Ground state of 9 particles with the image-screened repulsion 1/r − 1/√(r² + 1) in a 2D harmonic trap

9 identical classical particles move in 2 dimensions, each with the energy U = ρ²/2 at distance ρ from the centre. Each of the 36 pairs adds v = 1/r − 1/√(r² + 1), with r the straight-line distance. Enclose the lowest energy E₀ over all configurations.

Bounds, including the cost of any other n, are rounded outwards (lower ones down, upper ones up). Gaps come from the printed bounds, and shares of the gap are rounded so that they add up.

The tangent in r² at r = 1.55 gives v ≥ 0.23421 − 0.054603r² (rounded outwards). As Σ_pairs r² ≤ 9 Σρ², each particle is left with U − 0.491427ρ² ≥ 0, and E₀ ≥ 8.43. A regular 9-gon at ρ = 1.19 has the distances 0.814, 1.53, 2.061, 2.344. Unrounded, they give v = 0.453, 0.107, 0.0487, 0.0342, with U = 0.7081, so E₀ ≤ 12.16.

The best of 600 numerical descents (one mirror line), with its particles grouped by ρ, and with distances and energies from the unrounded positions:
particles | ρ | azimuths φ (°) | nearest r | ΣU | Σv within
2 | 0.42 to 0.44 | 78 258 | 0.856 | 0.183242 | 0.408728
7 | 1.18 to 1.39 | 0 50 105 155 205 258 310 | 0.97 to 1.04 | 5.811153 | 2.166091
Pairs between rows add 2.549290. The total, verified and rounded up, gives E₀ ≤ 11.1186.

Let K(x, x′) = Σ_m K_m(ρ, ρ′) cos m(φ − φ′). If each K_m is a positive semidefinite form in a few functions of ρ, then Σ_ij K, with i = j included, is a sum of squares. Subtracting it and sharing the one-body terms among the pairs gives E₀ ≥ 36 min [v − 2K(x, x′) + W(x) + W(x′)] with W = [U − K(x, x)]/8. With functions adapted to the trial configuration above, a semidefinite program picks K at sampled positions, and the minimum is then bounded rigorously on small cells, and far out by the growth of U. Its dual, the relaxed optimum, is a pair distribution that no configuration need have. The table gives its (uncertified) particle count and mean ρ in zones cut midway between the rows above. Gaps are relative to 9a|v′(a)| = 5.91, with a = 0.991 the median nearest distance.
functions for m = 0, 1, … | relaxed optimum | lower bound | gap | seconds
3 1 1 | 4.93 at 0.67, 4.07 at 1.33 | 9.31 | 31% | 3.5
3 2 1 1 1 | 2.5 at 0.76, 6.5 at 1.15 | 10.328 | 13% | 4.5
4 3 2 2 2 1 1 | 1.73 at 0.35, 7.27 at 1.26 | 11.012 | 1.8% | 4.6
6 4 4 3 3 2 2 2 1 1 | 1.92 at 0.42, 7.08 at 1.28 | 11.1114 | 0.12% | 7.4
8 6 5 5 5 4 4 3 3 2 2 2 1 1 | 2 at 0.43, 7 at 1.29 | 11.1156 | 0.051% | 11

A harmonic costs nothing on a thin ring where its own sum vanishes. On the trial's largest row, the unrounded angles give Σ_ij cos m(φ − φ′) = 0.0005, 0.03, 0.01, 0.01, 0.17, 0.01, 48.21, 0.05, 0.6, 0.09, 0.06, 0.87, 0.03 for m = 1 to 13. Of the best kernel's gap of 0.0030 (with shares from unrounded values), 14% is the trial's Σ_ij K, led by m = 4 (8%). Passing from sampled positions to whole cells loses 69%, and the rest is pairs above the minimum.

The number n of particles with ρ < 0.8125 is 2 in the trial and 2 in the best kernel's relaxed optimum. Once n is fixed, pairs with two, one or no particles there can have separate minima. For n = 2 a new kernel gives 1 × 0.3114809 + 14 × 0.309246 + 21 × 0.3083582 ≥ 11.1164. One more kernel is made for n = 0 to 1 together and one for n = 3 to 9 together (31 s in all), and each n takes the best bound from any kernel, the earlier ones included:
n | E, at least
0 | 11.2882
1 | 11.1738
2 | 11.1164
3 | 11.1712
4 | 11.2465
5 to 9 | 11.3171
Every ground state thus has n = 2, and any other n costs at least 0.052 more. In all, 11.1164 ≤ E₀ ≤ 11.1186, a gap of 0.037% against the tangent's 45%.